The low levels of Li₂He₂H₃¹²⁺ as a piece of the triangular lattice

Nuclei 1–7, of charges 2, 1, 3, 1, 3, 1, 2, are fixed in the xy plane at (0,1), (1,0), (2,1), (3,0), (4,1), (5,0) and (6,1), with x in units of 0.25 and y in units of 0.25√3. An electron in ℝ³, at distances r₁, …, r₇ from them, has H = −½Δ − 2/r₁ − 1/r₂ − 3/r₃ − 1/r₄ − 3/r₅ − 1/r₆ − 2/r₇ in atomic units. Which levels lie below −10.125, and in what order?

Bounds are rounded outwards (lower ones down, upper ones up). Gaps come from the printed bounds.

The point group C₂v makes the sites within {1,7}, {2,6} and {3,5} equivalent. Its 4 symmetry sectors are named here by a function that belongs to each, about the centroid, (s) being the invariant one. The second level of (s) is called 2(s). One s orbital on each of the 7 sites spans 4×(s) and 3×(x), and the 21 p orbitals span 7×(s), 7×(x), 4×(z) and 3×(xz).

The table gives the distances Rᵢⱼ and, from their unrounded values, the potential of the other charges Zⱼ and ⟨H⟩ (rounded up) in each nucleus's own 1s orbital.
site | to 1 | to 2 | to 3 | to 4 | to 5 | to 6 | to 7 | Σ Zⱼ/Rᵢⱼ | 1s energy
1 | 0 | 0.5 | 0.5 | 0.866 | 1 | 1.32 | 1.5 | 14.2 | −13.7
2 | 0.5 | 0 | 0.5 | 0.5 | 0.866 | 1 | 1.32 | 18.0 | −10.1
3 | 0.5 | 0.5 | 0 | 0.5 | 0.5 | 0.866 | 1 | 17.2 | −19.8
4 | 0.866 | 0.5 | 0.5 | 0 | 0.5 | 0.5 | 0.866 | 20.6 | −10.7

By Birman–Schwinger, the levels below −(4.5)²/2 are as many as the eigenvalues above 4.5 of Σ ZᵢPᵢₙ/n, where Zᵢ is site i's charge and Pᵢₙ projects on its shell n of Sturmians (hydrogen orbitals with exponent 4.5) in the inner product of −½Δ + 10.125. Past shell N, replacing 1/n by 0 can only lower that count, and by 1/(N+1) only raise it. The larger count is finite once 13/(N+1) < 4.5, from N = 2 on. Interval arithmetic gives these numbers of levels in each sector, and of states in all:
N | (s) | (x) | (z) | others | states | time
2 | 1–10 | 1–6 | 0–2 | 0–1 | 2–19 | 30 ms
3 | 2–4 | 1–3 | 0–1 | 0 | 3–8 | 30 ms
4 | 2–3 | 1 | 1 | 0 | 4–5 | 50 ms
6 | 3 | 1 | 1 | 0 | 5 | 0.1 s
So exactly 5 states, not counting spin, lie below −10.125.

Moving the exponent from 4.5 until a count changes encloses each level E.
level | N=4 (0.2 s) | N=8 (0.8 s) | N=11 (4.0 s) | functions | last gap/(−E)
1(s) | [−22.5, −21.3] | [−22.204, −22.105] | [−22.184, −22.142] | 1019 | 0.2%
2(s) | [−13.4, −12.3] | [−13.155, −13.103] | [−13.146, −13.129] | 1019 | 0.1%
3(s) | [−12.7, −9.8] | [−12.07, −11.88] | [−12.030, −11.975] | 1019 | 0.5%
1(x) | [−17.5, −15.2] | [−17.08, −16.93] | [−17.047, −16.997] | 983 | 0.3%
1(z) | [−12.06, −11.36] | [−11.958, −11.935] | [−11.9549, −11.9500] | 785 | 0.04%
Of 7 pairs of levels in different sectors, these columns order 6, 6 and 7. N = 11 proves 1(s) < 1(x) < 2(s) < 3(s) < 1(z).

The first excitation, to 1(x), costs between 5.09 and 5.19.

With all lengths times 2, N = 11 gives 1(s) in [−13.79, −13.66], 1(x) in [−12.15, −11.97], 2(s) in [−9.164, −9.120], 3(s) in [−9.036, −8.951] and 1(z) in [−8.207, −8.195]. So these levels have the same order at both sizes.